Pairing of 10 active spin-½ fermions in an evenly spaced ladder of 10-fold levels: quasi-spin bounds

The model keeps four levels at ε = 0, 1, 2, 3 (in model units), with room for Ω = 5, 5, 5, 5 time-reversed pairs. All 10 spin-½ fermions are paired (seniority 0). With p_j pairs in level j, and S₊ = Σ S_j₊ creating a pair in any state,
H = 2 p₂ + 4 p₃ + 6 p₄ − G S₊S₋, G = 0.08.
Bound the lowest energy E in this sector.

Bounds are rounded outwards (lower ones down, upper ones up), and the terms that go into them to the safe side. Gaps come from the printed numbers, unless stated otherwise.

The levels are quasi-spins 5/2, 5/2, 5/2, 5/2, with S_j₊S_j₋ = p_j(Ω_j − p_j + 1). The Fermi sea p = (5, 0, 0, 0) gives E ≤ 0 − 0.08·(5·1) = −0.4. The total quasi-spin is ≤ 10, so its Casimir gives S₊S₋ ≤ 5·16 = 80 and E ≥ 0 − 0.08·80 = −6.4. The state φ that attains 80 fills each level to 1/4, and has energy (1/4)·60 − 6.4 ≤ 8.6000.

Schur complement. The state φ draws 5 of 20 places without replacement, so its energy variance is (5·15/19)·[280/20 − (60/20)²] ≤ 19.73685. Orthogonal to φ the quasi-spin is ≤ 9, so S₊S₋ ≤ 4·15 and H ≥ 0 − 0.08·60 = −4.8. The lower root of (8.6 − E)(−4.8 − E) = 19.73685 gives E ≥ −6.1391.

Barta. No off-diagonal element of H is positive, so E is at least the least local energy Hψ/ψ of any ψ > 0. With the amplitude Π x_j^p_j on each placement of the 5 pairs, Hψ/ψ = Σ 2ε_j p_j − G[5 + (Σ p_j/x_j)(Σ (Ω_j − p_j) x_j)]. For x = 1, 0.223, 0.126, 0.0874, the five lowest of the 56 fillings p and the highest are
(0, 5, 0, 0): 10 − 0.08·(5 + 22.42153·6.067) ≥ −1.2826
(5, 0, 0, 0): 0 − 0.08·(5 + 5·2.182) ≥ −1.2728
(0, 0, 0, 5): 30 − 0.08·(5 + 57.20824·6.745) ≥ −1.2696
(0, 0, 1, 4): 28 − 0.08·(5 + 53.7031·6.7064) ≥ −1.2124
(0, 0, 5, 0): 20 − 0.08·(5 + (2500/63)·6.552) ≥ −1.2000
(2, 0, 0, 3): 18 − 0.08·(5 + 36.32495·4.9198) ≥ 3.3030
So E ≥ −1.2826.

Pair vibrations (RPA). Close the lowest level, with five pairs and energy 0. Let b = S_j₋/√Ω_j above and S_j₊/√Ω_j below. Then b†b is at most the number of excitations and [b, b†] ≤ 1, so Bogoliubov's sum of squares for true bosons, if stable, still bounds H from below. Give the bosons the coupling 0.078, and bound the other 0.002 of G by the Casimir. The modes solve
5/z + 5/(2 − z) + 5/(4 − z) + 5/(6 − z) = 1/0.078.
At z = 0.8376 the left side is at most 5.969437 + 4.301446 + 1.581078 + 0.968542 < 1/0.078, so this chemical potential is stable, and the root below that is ≤ 0.8376. Its shift from the closed level gives the zero-point energy, so E ≥ 0 − (0.8376 − 0) − 0.002·80 ≥ −0.9976.

Cauchy–Schwarz. With weights w = 0.5619, 0.2543, 0.112, 0.0718 of sum 1, S₊S₋ ≤ Σ S_j₊S_j₋/w_j, so H ≥ Σ f_j(p_j) with convex f_j:
f₁ = −(0.08/0.5619) p(6 − p), increments −0.7119, −0.4271, −0.1424, 0.1424, 0.4271
f₂ = 2 p − (0.08/0.2543) p(6 − p), increments 0.4271, 1.0562, 1.6854, 2.3146, 2.9438
f₃ = 4 p − (0.08/0.112) p(6 − p), increments 0.4286, 1.8571, 3.2857, 4.7143, 6.1429
f₄ = 6 p − (0.08/0.0718) p(6 − p), increments 0.4290, 2.6574, 4.8858, 7.1142, 9.3426
The 5 smallest increments end at 0.4271 (next: 0.4271) and give p = (4, 1, 0, 0), so E ≥ −1.139 + 0.42705 + 0 + 0 ≥ −0.7120.

The projected BCS state (S₁₊ + 0.082 S₂₊ + 0.039 S₃₊ + 0.025 S₄₊)⁵|0⟩/5! has a squared norm of about 1.23, the t⁵ coefficient of (1 + t)⁵ (1 + 0.006724 t)⁵ (1 + 0.001521 t)⁵ (1 + 0.000625 t)⁵. It has ⟨p⟩ ≈ 4.81, 0.147, 0.0336, 0.0138 and, from unrounded values, Σ 2ε_j⟨p_j⟩ ≤ 0.511499 and ⟨S₊S₋⟩ ≥ 14.80203, so E ≤ 0.511499 − 0.08·14.80203 ≤ −0.67266. Barta's least and greatest local energies Hψ/ψ for a converged ψ > 0 (56 components, 10 ms) give −0.68382 ≤ E ≤ −0.68381, with ⟨p⟩ ≈ 4.79, 0.160, 0.0359, 0.0152. That upper bound is a gain of 0.28381 on the sea, of which this projected state misses 3.9%.

The column G = 0.08 gives the gap from each lower bound above to −0.68381, as a share of that gain. The other two use their own gains, and retuned, unrounded bounds.
method | G = 0.02 | G = 0.08 | G = 0.32 | time
Casimir | 14371% | 2014% | 99.999% | <1 ms
Schur | 22529% | 1922% | 62% | <1 ms
Barta | 366% | 211% | 6.2% | 30 ms
bosons | 2.0% | 111% | 55% | 80 ms
Cauchy–Schwarz | 0.078% | 9.9% | 31% | 50 ms